A parabolic quantum dot with Rashba coupling and an exchange field

An electron in the continuum plane has H = ½π² + ½r² + ½(σ_xπ_y − σ_yπ_x) − 0.25σ_z, with π = p, Pauli matrices σ and ħ = m = e = 1. Enclose E, the lowest level with J = L_z + σ_z/2 = −1/2.

Bounds, including intermediate ones, are rounded outwards (lower ones down, upper ones up). Relative gaps and percentages come from the printed numbers.

With n₊ and n₋ circular quanta, L_z = n₊ − n₋ and the energy is 1 + n₊ + n₋ − 0.25σ_z. The coupling raises n₊ while turning ↑ to ↓, with the squared element 0.25(n₊ + 1), and raises n₋ while turning ↓ to ↑, with 0.25(n₋ + 1). The sector is a chain with energies aᵢ and bonds bᵢ from i to i + 1:
i | n₊, n₋, spin | aᵢ | bᵢ²
0 | 0, 0, ↓ | 1.25 | 0.25
1 | 0, 1, ↑ | 1.75 | 0.25
2 | 1, 1, ↓ | 3.25 | 0.5
3 | 1, 2, ↑ | 3.75 | 0.5
4 | 2, 2, ↓ | 5.25 | 0.75
5 | 2, 3, ↑ | 5.75 | 0.75
6 | 3, 3, ↓ | 7.25 | 1
7 | 3, 4, ↑ | 7.75 | 1

Read as a gauge field, the coupling costs 0.25, and the diamagnetic inequality gives H ≥ 1 − 0.25 − 0.25 = 0.5.

Cutting the chain gives upper bounds. For lower bounds, Cauchy–Schwarz trades each bond b of the tail for shifts −w and −b²/w of its two sites. If the tail then stays above ε, there are at most as many levels below ε as negative pivots dᵢ = aᵢ − ε − bᵢ²/dᵢ₊₁.

Keep 3 sites, with w alternating between 0.19 and 0.13 from b₂ on. Site 3 becomes 3.75 − 0.13 − 0.5/0.19 ≥ 0.9884, and site 4 becomes 5.25 − 0.19 − 0.5/0.13 ≥ 1.2138. Every two sites these rise by 0.68 and 0.077. At ε = 0.9063:
  d₂ = 2.3437 − 0.19 ≈ 2.1537
  d₁ = 0.8437 − 0.25/2.1537 ≈ 0.72762
  d₀ = 0.3437 − 0.25/0.72762 ≈ 0.00011
With no negative pivots, E ≥ 0.9063. The plain cut at ε = 0.9094 has
  d₂ = 2.3406
  d₁ = 0.8406 − 0.25/2.3406 ≈ 0.73379
  d₀ = 0.3406 − 0.25/0.73379 ≈ −0.000097
With one negative pivot, E ≤ 0.9094.

Keep 6 sites, with w alternating between 0.13 and 0.15 from b₅ on. Site 6 becomes 7.25 − 0.15 − 0.75/0.13 ≥ 1.33076923, and site 7 becomes 7.75 − 0.13 − 1/0.15 ≥ 0.95333333. Every two sites these rise by 0.077 and 0.33. At ε = 0.90648563:
  d₅ = 4.84351437 − 0.13 ≈ 4.713514
  d₄ = 4.34351437 − 0.75/4.713514 ≈ 4.1843974
  d₃ = 2.84351437 − 0.5/4.1843974 ≈ 2.72402285
  d₂ = 2.34351437 − 0.5/2.72402285 ≈ 2.159962312
  d₁ = 0.84351437 − 0.25/2.159962312 ≈ 0.7277716098
  d₀ = 0.34351437 − 0.25/0.7277716098 ≈ 0.0000000083
With no negative pivots, E ≥ 0.90648563. The plain cut at ε = 0.90648578 has
  d₅ = 4.84351422
  d₄ = 4.34351422 − 0.75/4.84351 ≈ 4.188668
  d₃ = 2.84351422 − 0.5/4.188668 ≈ 2.72414453
  d₂ = 2.34351422 − 0.5/2.72414453 ≈ 2.159970361
  d₁ = 0.84351422 − 0.25/2.159970361 ≈ 0.7277718911
  d₀ = 0.34351422 − 0.25/0.7277718911 ≈ −0.0000000089
With one negative pivot, E ≤ 0.90648578.

In exact arithmetic, with gaps relative to the oscillator energy 1:
sites | first w | lower | upper | relative gap | seconds
1 | 0.35 | 0.89 | 1.26 | 0.37 | 0.04
2 | 0.13 | 0.901 | 0.941 | 0.040 | 0.04
3 | 0.19 | 0.9063 | 0.9094 | 0.0031 | 0.04
4 | 0.13 | 0.90647 | 0.90662 | 1.5e-4 | 0.05
5 | 0.16 | 0.9064856 | 0.9064907 | 5.1e-6 | 0.05
6 | 0.13 | 0.90648563 | 0.90648578 | 1.5e-7 | 0.04
8 | 0.13 | 0.90648564529 | 0.90648564536 | 7.0e-11 | 0.04

The eigenstate's weights on sites 0 to 5 are about 0.6671, 0.3148, 0.0169, 0.0011, 3.2e-5 and 1.1e-6 (uncertified). They give ⟨σ_z⟩ ≈ −0.368. Second-order perturbation theory from site 0 gives 1.25 − 0.25/0.5 ≈ 0.750, which is below the best lower bound by 16% of 1.

The lowest level at six values of J:
J | without the coupling | lower | upper
3/2 | 1.75 | 1.45211 | 1.45212
1/2 | 0.75 | 0.58753 | 0.58754
−1/2 | 1.25 | 0.90648 | 0.90649
−3/2 | 2.25 | 1.71165 | 1.71166
−5/2 | 3.25 | 2.55898 | 2.55899
−7/2 | 4.25 | 3.42906 | 3.42907
Of these, J = 1/2 is the lowest. Any other J has n₊ ≥ 2 or n₋ ≥ 4, so its quanta carry at least 2. Completing squares with a share 0.35 of that energy absorbs the coupling, and leaves at least 1 + 0.65·2 + min(−0.25 − 0.25/0.35, 0.25 − 0.25/0.35) ≥ 1.335, so J = 1/2 is the ground state.